Which solvable potential comes closest to the attractive Hellmann potential?

In the continuum in three dimensions, H = −½∇² + V(r) in atomic units, with V(r) = −(1 + e^(−5r))/r. With n radial nodes, bound the levels (n = 0, ℓ = 3), (n = 1, ℓ = 2), (n = 3, ℓ = 0) and (n = 2, ℓ = 3) by pointwise comparison with solvable potentials. Errors, in brackets, are relative to the binding energy.

Bounds are rounded outwards (lower ones down, upper ones up). Errors and the gap come from the printed numbers; errors marked "under" are worst cases, rounded up.

Let U be V plus the centrifugal term. If U − W ≥ c everywhere, min–max puts each level above c plus W's level, and U − W ≤ c puts it below. Each c is proved in interval arithmetic, for rounded parameters. Only some of the forms tried are listed. On each side the last is the best, leaving aside any that barely improves on a simpler one. Errors are measured from the middle of the node count's interval.

For n = 0, ℓ = 3, U = −(1 + e^(−5r))/r + 6/r², and a validated node count gives −0.0312500004 < E < −0.0312500002.
- The Kratzer form, W = ½[s(s − 1)/r² − b/r], has the level ½[−b²/(2n + 2s)²]. With s = 3.97 and b = 1.97: W = 5.89545/r² − 0.985/r and U − W ≥ −0.0005381, tightest at r ≈ 14. Adding ½[−(1.97/7.94)²] ≈ −0.0307795 gives E ≥ −0.031318 (0.22%).
- The oscillator form, W = ½[s(s − 1)/r² + b²r²], has the level ½[b(4n + 2s + 1)]. With s = 4 and b = 0.0111: W = 6/r² + 0.000061605r² and U − W ≤ −0.07464, tightest at r ≈ 20. Adding ½[0.0111·9] ≈ 0.04995 gives E ≤ −0.0246 (21%).
- Coulomb, with s = 4 and b = 2: W = 6/r² − 1/r and U − W ≤ 0, tightest at r = ∞. Adding ½[−(2/8)²] ≈ −0.031250000000 gives E ≤ −0.03125000000 (under 2×10⁻⁶%).
- From above, the search found no gain from moving s away from 4 in the Coulomb form.
The gap is 0.22%. At the radii below, the best upper curve is within 10⁻¹² of U. This is how far the other lies from it:
r | 7.9 | 12 | 17 | 24 | 32
probability inside r | 2% | 15% | 48% | 85% | 98%
Kratzer, below | 0.000315 | 0.000014 | 0.000018 | 0.000095 | 0.000171

For n = 1, ℓ = 2, U = −(1 + e^(−5r))/r + 3/r², and a validated node count gives −0.031250176 < E < −0.031250175.
- Kratzer, with s = 2.96 and b = 1.98: W = 2.9008/r² − 0.99/r and U − W ≥ −0.000253, tightest at r ≈ 20. Adding ½[−(1.98/7.92)²] ≈ −0.031250 gives E ≥ −0.03151 (0.83%).
- Oscillator, with s = 3 and b = 0.006: W = 3/r² + 0.000018r² and U − W ≤ −0.04952, tightest at r ≈ 30. Adding ½[0.006·11] ≈ 0.03300 gives E ≤ −0.0165 (47%).
- Coulomb, with s = 3 and b = 2: W = 3/r² − 1/r and U − W ≤ 0, tightest at r = ∞. Adding ½[−(2/8)²] ≈ −0.031250000 gives E ≤ −0.03125000 (0.00056%).

For n = 3, ℓ = 0, U = −(1 + e^(−5r))/r, and a validated node count gives −0.03273 < E < −0.03272.
- Kratzer, with s = 0.81 and b = 1.98: W = −0.07695/r² − 0.99/r and U − W ≥ −0.00033, tightest at r ≈ 15. Adding ½[−(1.98/7.62)²] ≈ −0.03376 gives E ≥ −0.0341 (4.2%).
- Coulomb, with s = 1 and b = 2: W = −1/r and U − W ≤ 0, tightest at r = ∞. Adding ½[−(2/8)²] ≈ −0.03125 gives E ≤ −0.0312 (4.7%).

For n = 2, ℓ = 3, U = −(1 + e^(−5r))/r + 6/r², and a validated node count gives −0.0138888891 < E < −0.0138888890.
- Kratzer, with s = 3.97 and b = 1.99: W = 5.89545/r² − 0.995/r and U − W ≥ −0.0000598, tightest at r ≈ 42. Adding ½[−(1.99/11.94)²] ≈ −0.0138889 gives E ≥ −0.013949 (0.43%).
- Oscillator, with s = 4 and b = 0.0016: W = 6/r² + 0.00000128r² and U − W ≤ −0.02051, tightest at r ≈ 73. Adding ½[0.0016·17] ≈ 0.01360 gives E ≤ −0.0069 (50%).
- Coulomb, with s = 4 and b = 2: W = 6/r² − 1/r and U − W ≤ 0, tightest at r = ∞. Adding ½[−(2/12)²] ≈ −0.013888888889 gives E ≤ −0.01388888888 (under 2×10⁻⁶%).

By these comparisons, the step from (n = 3, ℓ = 0) up to (n = 1, ℓ = 2) is between −0.0004 and 0.0029, which leaves their order open.